Ground-state bootstrap of a Fermi–Pasta–Ulam–Tsingou chain with fixed ends

On the whole of ℝ⁴, with ħ = 1, H = ½(p_x² + p_y² + p_z² + p_w²) + V and
  V = [x² + (y − x)² + (z − y)² + (w − z)² + w²] + 0.5[x⁴ + (y − x)⁴ + (z − y)⁴ + (w − z)⁴ + w⁴] − 3x².
Bound the ground energy E₀ on both sides.

Bounds, including derived ones, are rounded outwards (lower ones down, upper ones up). Widths and growth factors come from the printed numbers.

Expanded, V = x⁴ − 2x³y + 3x²y² − 2xy³ + y⁴ − 2y³z + 3y²z² − 2yz³ + z⁴ − 2z³w + 3z²w² − 2zw³ + w⁴ − x² − 2xy + 2y² − 2yz + 2z² − 2zw + 2w². The ground state is invariant under (x, y, z, w) → (−x, −y, −z, −w). The partial derivatives of V are
  V_x = 4x³ − 6x²y + 6xy² − 2y³ − 2x − 2y
  V_y = −2x³ + 6x²y − 6xy² + 4y³ − 6y²z + 6yz² − 2z³ − 2x + 4y − 2z
  V_z = −2y³ + 6y²z − 6yz² + 4z³ − 6z²w + 6zw² − 2w³ − 2y + 4z − 2w
  V_w = −2z³ + 6z²w − 6zw² + 4w³ − 2z + 4w
Stationarity, ⟨[H, O]⟩ = 0, gives
  O = xp_x: ⟨p_x²⟩ = 4⟨x⁴⟩ − 6⟨x³y⟩ + 6⟨x²y²⟩ − 2⟨xy³⟩ − 2⟨x²⟩ − 2⟨xy⟩
  O = yp_y: ⟨p_y²⟩ = −2⟨x³y⟩ + 6⟨x²y²⟩ − 6⟨xy³⟩ + 4⟨y⁴⟩ − 6⟨y³z⟩ + 6⟨y²z²⟩ − 2⟨yz³⟩ − 2⟨xy⟩ + 4⟨y²⟩ − 2⟨yz⟩
  O = zp_z: ⟨p_z²⟩ = −2⟨y³z⟩ + 6⟨y²z²⟩ − 6⟨yz³⟩ + 4⟨z⁴⟩ − 6⟨z³w⟩ + 6⟨z²w²⟩ − 2⟨zw³⟩ − 2⟨yz⟩ + 4⟨z²⟩ − 2⟨zw⟩
  O = wp_w: ⟨p_w²⟩ = −2⟨z³w⟩ + 6⟨z²w²⟩ − 6⟨zw³⟩ + 4⟨w⁴⟩ − 2⟨zw⟩ + 4⟨w²⟩
  O = xp_y − yp_x: −2⟨x⁴⟩ + 2⟨x³y⟩ − 2⟨xy³⟩ − 6⟨xy²z⟩ + 6⟨xyz²⟩ − 2⟨xz³⟩ + 2⟨y⁴⟩ − 2⟨x²⟩ + 6⟨xy⟩ − 2⟨xz⟩ + 2⟨y²⟩ = 0
  O = xp_z − zp_x: −4⟨x³z⟩ + 6⟨x²yz⟩ − 2⟨xy³⟩ − 6⟨xyz²⟩ + 4⟨xz³⟩ − 6⟨xz²w⟩ + 6⟨xzw²⟩ − 2⟨xw³⟩ + 2⟨y³z⟩ − 2⟨xy⟩ + 6⟨xz⟩ − 2⟨xw⟩ + 2⟨yz⟩ = 0
So E₀ = ⟨ε⟩, with ε = 3x⁴ − 6x³y + 9x²y² − 6xy³ + 3y⁴ − 6y³z + 9y²z² − 6yz³ + 3z⁴ − 6z³w + 9z²w² − 6zw³ + 3w⁴ − 2x² − 4xy + 4y² − 4yz + 4z² − 4zw + 4w².

Every state has ⟨O†O⟩ ≥ 0, and the ground state also has ⟨O†[H, O]⟩ ≥ 0, as O cannot lower its energy. For O = ∂_x + W, with a polynomial W, these are ⟨P⟩ ≥ 0 and ⟨N⟩ ≥ 0, where
  P = xV_x + W² − W_x, N = ½V_xx − 2WV_x + 0.5|∇W|², and likewise in the other variables.

From below:
  O = ∂_x + 1.1x − y − 0.2z − 0.1w: P₁ = 4x⁴ − 6x³y + 6x²y² − 2xy³ − 0.79x² − 4.2xy − 0.44xz − 0.22xw + y² + 0.4yz + 0.2yw + 0.04z² + 0.04zw + 0.01w² − 1.1
  O = ∂_y − x + 2.1y − 0.8z − 0.1w: P₂ = −2x³y + 6x²y² − 6xy³ + 4y⁴ − 6y³z + 6y²z² − 2yz³ + x² − 6.2xy + 1.6xz + 0.2xw + 8.41y² − 5.36yz − 0.42yw + 0.64z² + 0.16zw + 0.01w² − 2.1
  O = ∂_z − 0.2x − 0.8y + 2.1z − 0.7w: P₃ = −2y³z + 6y²z² − 6yz³ + 4z⁴ − 6z³w + 6z²w² − 2zw³ + 0.04x² + 0.32xy − 0.84xz + 0.28xw + 0.64y² − 5.36yz + 1.12yw + 8.41z² − 4.94zw + 0.49w² − 2.1
  O = ∂_w − 0.1x − 0.1y − 0.7z + 2.3w: P₄ = −2z³w + 6z²w² − 6zw³ + 4w⁴ + 0.01x² + 0.02xy + 0.14xz − 0.46xw + 0.01y² + 0.14yz − 0.46yw + 0.49z² − 5.22zw + 9.29w² − 2.3
  ε − 0.5P₁ − 0.5P₂ − 0.5P₃ − 0.5P₄ = x⁴ − 2x³y + 3x²y² − 2xy³ + y⁴ − 2y³z + 3y²z² − 2yz³ + z⁴ − 2z³w + 3z²w² − 2zw³ + w⁴ − 2.13x² + 1.03xy − 0.23xz + 0.1xw − 1.03y² + 1.09yz − 0.22yw − 0.79z² + 0.98zw − 0.9w² + 3.8
This is 1.9 plus a sum of squares, whose exact Gram matrix has size 11.
Hence E₀ ≥ 1.9.

From above:
  O = ∂_x + 1.7x − 0.419y − 0.223z − 0.112w: N₅ = −13.6x⁴ + 23.752x³y + 1.784x³z + 0.896x³w − 25.428x²y² − 2.676x²yz − 1.344x²yw + 11.828xy³ + 2.676xy²z + 1.344xy²w − 1.676y⁴ − 0.892y³z − 0.448y³w + 12.8x² − 0.876xy − 0.892xz − 0.448xw + 1.324y² − 0.892yz − 0.448yw + 0.563917
  O = ∂_y − 0.419x + 3.07y − 0.065z − 0.07w: N₆ = −1.676x⁴ + 17.308x³y − 0.26x³z − 0.28x³w − 41.868x²y² + 0.78x²yz + 0.84x²yw + 40.192xy³ − 5.808xy²z − 0.84xy²w + 5.028xyz² − 1.676xz³ − 24.56y⁴ + 37.36y³z + 0.56y³w − 37.62y²z² − 0.84y²zw + 13.06yz³ + 0.84yz²w − 0.26z⁴ − 0.28z³w + 1.324x² + 9.632xy − 1.936xz − 0.28xw − 18.56y² + 6.8yz + 0.56yw + 2.74z² − 0.28zw + 6.804793
  O = ∂_z − 0.223x − 0.065y + 3.01z − 0.042w: N₇ = −0.892xy³ + 2.676xy²z − 2.676xyz² + 1.784xz³ − 2.676xz²w + 2.676xzw² − 0.892xw³ − 0.26y⁴ + 12.82y³z − 0.168y³w − 36.9y²z² + 0.504y²zw + 36.64yz³ − 1.284yz²w + 0.78yzw² − 0.26yw³ − 24.08z⁴ + 36.456z³w − 36.624z²w² + 12.544zw³ − 0.168w⁴ − 0.892xy + 1.784xz − 0.892xw + 2.74y² + 6.56yz − 0.428yw − 18.08z² + 6.376zw + 2.832w² + 6.557909
  O = ∂_w − 0.112x − 0.07y − 0.042z + 2.96w: N₈ = −0.448xz³ + 1.344xz²w − 1.344xzw² + 0.896xw³ − 0.28yz³ + 0.84yz²w − 0.84yzw² + 0.56yw³ − 0.168z⁴ + 12.344z³w − 36.024z²w² + 35.856zw³ − 23.68w⁴ − 0.448xz + 0.896xw − 0.28yz + 0.56yw + 2.832z² + 6.176zw − 17.68w² + 6.390404
  −ε − 0.414N₅ − 0.201N₆ − 0.203N₇ − 0.199N₈ = 2.967276x⁴ − 7.312236x³y − 0.686316x³z − 0.314664x³w + 9.94266x²y² + 0.951084x²yz + 0.387576x²yw − 6.794308xy³ − 0.483684xy²z − 0.387576xy²w − 0.4674xyz² + 0.063876xz³ + 0.275772xz²w − 0.275772xzw² + 0.002772xw³ + 2.683204y⁴ − 3.742532y³z + 0.107016y³w + 6.05232y²z² + 0.066528y²zw − 4.00726yz³ − 0.075348yz²w + 0.00882yzw² − 0.05866yw³ + 1.973932z⁴ − 3.800744z³w + 5.603448z²w² − 3.681776zw³ + 1.746424w⁴ − 3.565324x² + 2.607708xy + 0.485424xz + 0.244524xw − 1.373796y² + 1.726528yz + 0.048356yw − 1.444068z² + 1.532928zw − 1.056576w² − 4.204170954
This is −6 plus a sum of squares, whose exact Gram matrix has size 11.
Hence E₀ ≤ 6.

Give weight 1 to x, y, z and w and weight 2 to each momentum. Both conditions, for all O up to a total weight, and stationarity, for products of two such O, form a semidefinite program in the moments. Its least and greatest ⟨H⟩ bound E₀, and its duals are checked exactly. The width between the bounds is relative to the zero-point energy, E₀ − min V ≈ 4.81.

constraints | free moments | lower | upper | width | seconds
⟨V⟩ with position moments only | 45 | −1.5077 | none | — | 0.05
weight 2, without ⟨O†[H, O]⟩ ≥ 0 | 39 | 2.02 | none | — | 0.07
weight 2 (19 operators) | 39 | 2.02 | 4.13 | 0.44 | 0.1
weight 3 (55 operators) | 143 | 3.241 | 3.52 | 0.058 | 3

Trial states give E₀ ≤ 3.85 (Hartree product) and E₀ ≤ 3.302 (26 oscillator states a variable). The bootstrap's upper bound passes the first at weight 3.

With constraints left out at weight 3, each bound's distance from the opposite end of the best interval, [3.241, 3.302], grows by the factor in brackets:

restriction | lower | upper
momenta appear in no product | 3.19 (×1.8) | 3.97 (×2.6)
no O above weight 2 mixes three variables | 3.240 (×1.0) | 3.52 (×1.0)
⟨O†O⟩ only to weight 2 | 2.09 (×20) | 4.13 (×3.2)
no O of weight 3 acts on x | 2.42 (×14) | 3.67 (×1.5)
no O of weight 3 acts on w | 3.08 (×3.6) | 3.73 (×1.8)

The same constraints bound other means. The further columns are uncertified.

mean of | certified at weight 3 | a loose optimum at weight 2, without ⟨O†[H, O]⟩ ≥ 0 | Hartree product state
x² | [0.58, 1.24] | 1.66 | 1.14
y² | [0.42, 0.84] | 1.04 | 0.72
z² | [0.32, 0.53] | 0.64 | 0.44
w² | [0.238, 0.294] | 0.34 | 0.26
xy | [0.32, 0.86] | 1.11 | 0.72
zw | [0.11, 0.23] | 0.27 | 0.15
yw | [0.09, 0.26] | 0.31 | 0.22
x⁴ | [1.0, 2.4] | 2.77 | 2.05
p_x² | [0.76, 1.30] | 0.55 | 1.31

The covariance of x and y is in [0.32, 0.86], so they are correlated. O = x + 0.41y + 0.28z + 0.15w − 0.14x³ has zero mean, ⟨O[H, O]⟩ ≤ 0.4795 and ⟨O²⟩ ≥ 0.815, so E₁ − E₀ ≤ 0.589 (diagonalization gives 0.251). The variance of w is at least 0.238, so the dipole sum rule makes its polarizability at least 4 × 0.238² ≥ 0.226.